A wire network of four cells at flux 1/6 per square

· · · 1 · ·
2 2 · 1 3 ·
2 2 2 3 3 3
· 2 4 3 3 ·

Equal digits mark the unit squares of one cell, and thin wires follow the cells' outlines. With f = 1/6 flux quanta per square, bound the lowest eigenvalue λ of (−i d/ds − a)², where a is the vector potential along a wire and junctions are Kirchhoff. In a superconductor, λ sets the Little–Parks shift of Tc.

Bounds are rounded outwards (lower ones down, upper ones up). Percentages come from the printed bounds.

From the picture's lower left corner, the junctions are at A(4, 3), B(3, 2), C(3, 1), D(2, 0), E(3, 0). A ring of length P whose flux is δ from an integer costs at least (2πδ/P)². Share out each wire's kinetic energy among rings:

cells enclosed | wires | P | flux | level | share | share×level ≥
1 | AB AB′ | 6 | 1/3 | π²/81 | 1/10 | 0.0121
4 | CD CE DE | 4 | 1/6 | π²/144 | 1/10 | 0.0068
1, 3 | AB′ AE BC CE | 14 | 4/3 | π²/441 | 1/10 | 0.0022
2, 4 | BC BD CE DE | 12 | 7/6 | π²/1296 | 3/10 | 0.0022
1, 2, 3 | AB′ AE BD CD CE | 24 | 7/3 | π²/1296 | 1/5 | 0.0015
1, 3, 4 | AB′ AE BC CD DE | 16 | 3/2 | π²/256 | 1/5 | 0.0077
1, 2, 3, 4 | AB′ AE BD DE | 22 | 5/2 | π²/484 | 2/5 | 0.0081

No wire's shares may exceed 1 in all, and each wire collects share×level from every ring through it. The phase θ is for later.

wire | cells beside it | ℓ | θ = 2πf∫x dy | share used | cost per probability
AB | 1, 3 | 2 | −4π/3 | 1/10 | 0.0121
AB′ | 1 | 4 | −2π/3 | 1 | 0.0121 + 0.0022 + 0.0015 + 0.0077 + 0.0081 = 0.0316
AE | 3 | 8 | −16π/3 | 9/10 | 0.0022 + 0.0015 + 0.0077 + 0.0081 = 0.0195
BC | 2, 3 | 1 | −π | 3/5 | 0.0022 + 0.0022 + 0.0077 = 0.0121
BD | 2 | 9 | π/3 | 9/10 | 0.0022 + 0.0015 + 0.0081 = 0.0118
CD | 2, 4 | 2 | −2π/3 | 1/2 | 0.0068 + 0.0015 + 0.0077 = 0.0160
CE | 3, 4 | 1 | −π | 7/10 | 0.0068 + 0.0022 + 0.0022 + 0.0015 = 0.0127
DE | 4 | 1 | 0 | 1 | 0.0068 + 0.0022 + 0.0077 + 0.0081 = 0.0248

The cheapest wire bounds the whole, so λ ≥ 0.0118, set by BD. From above, London's trial state has constant modulus. If its phase winds (0, 1, 1, 0) times around the cells, its loop currents 2πj obey Kirchhoff's equations, with lengths as resistances and winding − flux as the source:

6j₁ − 2j₃ = −1/3
12j₂ − j₃ − 2j₄ = 1 − 1
−2j₁ − j₂ + 12j₃ − j₄ = 1 − 1
−2j₂ − j₃ + 4j₄ = −1/6

Thus j ≈ (−0.06058, −0.00963, −0.01509, −0.05026), and Σj×(right side) ≈ 0.02857. Times 4π², over the total length 28, this gives λ ≤ 0.04029. The windings (1, 1, 1, 0) give the next-lowest value, 0.1189.

Solving on each wire gives an exact count. The levels below k² number Σ⌊kℓ/π⌋ plus the negative pivots of the Hermitian matrix with diagonal Σ cot kℓ and off-diagonals −Σexp(iθ)/sin kℓ.

Here every kℓ is below π, so only the pivots count.

k | pivots, A to E | count
0.1778 | 4.00, 7.84, 9.75, 6.78, 0.0046 | 0
0.1779 | 4.00, 7.83, 9.74, 6.77, −0.0011 | 1

The count gives 0.031612 ≤ λ ≤ 0.031649. The rings reach 37% of that upper bound, and London's exceeds it by 27%.

The three methods at this and other fields:

flux f | rings' bound, best shares | λ | London's bound | windings
1/12 | 0.0247 | 0.0573 to 0.0574 | 0.0625 | (0, 0, 1, 0)
1/6 | 0.0124 | 0.031612 to 0.031649 | 0.0403 | (0, 1, 1, 0)
1/4 | 0.0400 | 0.0701 to 0.0702 | 0.113 | (0, 2, 2, 0)
1/3 | 0.0175 | 0.0515 to 0.0516 | 0.0689 | (1, 2, 2, 0)
5/12 | 0.0276 | 0.0584 to 0.0585 | 0.110 | (1, 3, 3, 0)
1/2 | 0.0165 | 0.0381 to 0.0382 | 0.0995 | (1, 3, 3, 0)